The C5–C6 spin correlation in 1,2,4-triazine from energy bounds alone

1,2,4-Triazine, C₃H₃N₃, is the planar ring N–N–CH–N–CH–CH, numbered 1 to 6 in that order. The ring atoms lie on a circle in the yz plane, with z pointing from its centre to N1 and numbers increasing from +z towards +y, and outside bonds are radial. It has N1–N2 = 1.33, N2–C3 = 1.33, C3–N4 = 1.33, N4–C5 = 1.32, C5–C6 = 1.41, C6–N1 = 1.33 and C–H = 1.09 Å. Ĥ is the Coulomb Hamiltonian of 6 π electrons (36 more are frozen) in 6 orbitals: π₁² π₂² π₃² of Hartree–Fock (RHF) in cc-pVDZ, and the 3 virtual π combinations closest to the STO-3G space. Its rounded integrals define a finite-basis problem, not the continuum one. Energies are in mEh, with totals counted from E(RHF) = −278.658 Eh. The Fock levels are π₁ −606 (21% on N2), π₂ −452 (38% on N4), π₃ −399 (33% on C6), π₄ 153 (30% on N1), π₅ 187 (37% on C3) and π₆ 401 (20% on C5). Percentages are uncertified weights of orbitals on atoms and, below, of vectors in excitations i → a of the RHF determinant (only the largest are listed).

ψ is the lowest of 175 ¹A′ states (in Cs), and A is the C5–C6 spin correlation, the scalar product of the π spins on the two atoms. Operators are projected on these states. Atomic orbitals are the valence STO-3G functions, projected on the active orbitals and Löwdin-orthogonalized. Enclose ⟨A⟩ in ψ from the concavity of the lowest energy of Ĥ + λA, using a sharp floor under the second level and these trial states, found anew at each λ in fixed orbitals: configuration interaction truncated by excitation rank. Bounds are rounded outwards. Widths are taken from the printed bounds; other table entries, intermediate steps and diagnostics use unrounded values.

As exceptions, the worked example's bounds on ⟨A⟩, its δ, each λ* and ratios quoted in the text come from the printed numbers. The Ritz bound U is rounded up, and Temple's L down.

The RHF value is −0.135. A's spectrum lies between A₋ = −0.75 and A₊ = 0.25. With ψ as a trial state, the lowest ¹A′ level of Ĥ + λ(A + 0.14) obeys E₀(λ) ≤ E₀(0) + λ(⟨A⟩ + 0.14). So ⟨A⟩ is enclosed by a Ritz bound U ≥ E₀(0) and Temple's L = E − σ²/(β − E) ≤ E₀(±λ), where E and σ are a trial state's mean energy and spread. β is the second level (at λ = 0, 47% π₃ → π₄) rounded down, and is proved by an untimed Cholesky factorization after lifting the lowest state. λ is in mEh.

CISDT (120 functions) has U = −77.4. At λ = 200, L = −102.35 − 103.01²/(133 + 102.35) ≈ −147.5, so ⟨A⟩ ≥ −0.14 + (−147.5 + 77.4)/200 ≈ −0.50. At λ = −200, L = −79.66 − 76.461²/(166 + 79.66) ≈ −103.5, so ⟨A⟩ ≤ −0.14 + (−77.4 + 103.5)/200 ≈ 0.00.
λ | E | σ | β | L | ⟨A⟩
−1000 | −231.2 | 131 | −27 | −315.3 | ≤ 0.10
−500 | −119.0 | 91.8 | 139 | −151.7 | ≤ 0.01
−200 | −79.7 | 76.5 | 166 | −103.5 | ≤ 0.00
−100 | −75.4 | 76.4 | 162 | −100.1 | ≤ 0.09
−50 | −75.6 | 77.9 | 159 | −101.5 | ≤ 0.35
0 | −77.4 | 80.8 | 156 | −105.4 | –
50 | −81.0 | 84.8 | 152 | −111.9 | ≥ −0.83
100 | −86.3 | 90.0 | 147 | −121.1 | ≥ −0.58
200 | −102.4 | 103 | 133 | −147.5 | ≥ −0.50
500 | −187.7 | 150 | 47 | −283.5 | ≥ −0.56
1000 | −404.1 | 216 | −188 | −620.3 | ≥ −0.69

Summed over excited states, the uncertified curvature −E₀″(0) is χ = 2×0.227²/238 (47% π₃ → π₄) + 2×0.108²/371 (22% π₁ → π₄) + 2×0.141²/383 (16% π₁ → π₅) + 2×0.0795²/547 (22% π₁ → π₅) + … ≈ 0.000762. If the uncertainty δ = U − L(0) = 28.0 and χ stayed constant, ±λ would give a width of 2δ/λ + χλ, which is least, 0.41, at λ* = √(56.0/0.000762) ≈ 270. Of the actual 0.50, rounding aside, about 60% comes from the errors of L, 31% from curvature and the rest from the error of U.

For each trial space, trying round λ in a range set by λ*, the excitation gap and A's spread, and with the width in units of 0.0664, the distance from RHF's −0.1351 to the uncertified true −0.2015:
trial | dimension | ms each | δ | λ* | best λ tried | lower | upper | width
RHF | 1 | <0.1 | 410 | 1000 | 200, −500 | A₋ | A₊ | 15
CISD | 55 | 0.5 | 33 | 290 | ±200 | −0.54 | 0.04 | 8.7
CISDT | 120 | 1 | 28 | 270 | ±200 | −0.50 | 0.00 | 7.5
CISDTQ | 165 | 2 | 0.59 | 39 | ±50 | −0.235 | −0.171 | 0.96
CISDTQ5 | 174 | 2 | 0.55 | 38 | ±50 | −0.234 | −0.172 | 0.93

From CISDT to CISDTQ5, δ shrinks 51-fold and the width 8.1-fold. The RHF value, −0.1351, is first excluded by CISDTQ, and CISDTQ5 proves that correlation in this space lowers ⟨A⟩ by 0.036 to 0.099. ⟨A⟩ is negative, as CISDTQ is the first to prove.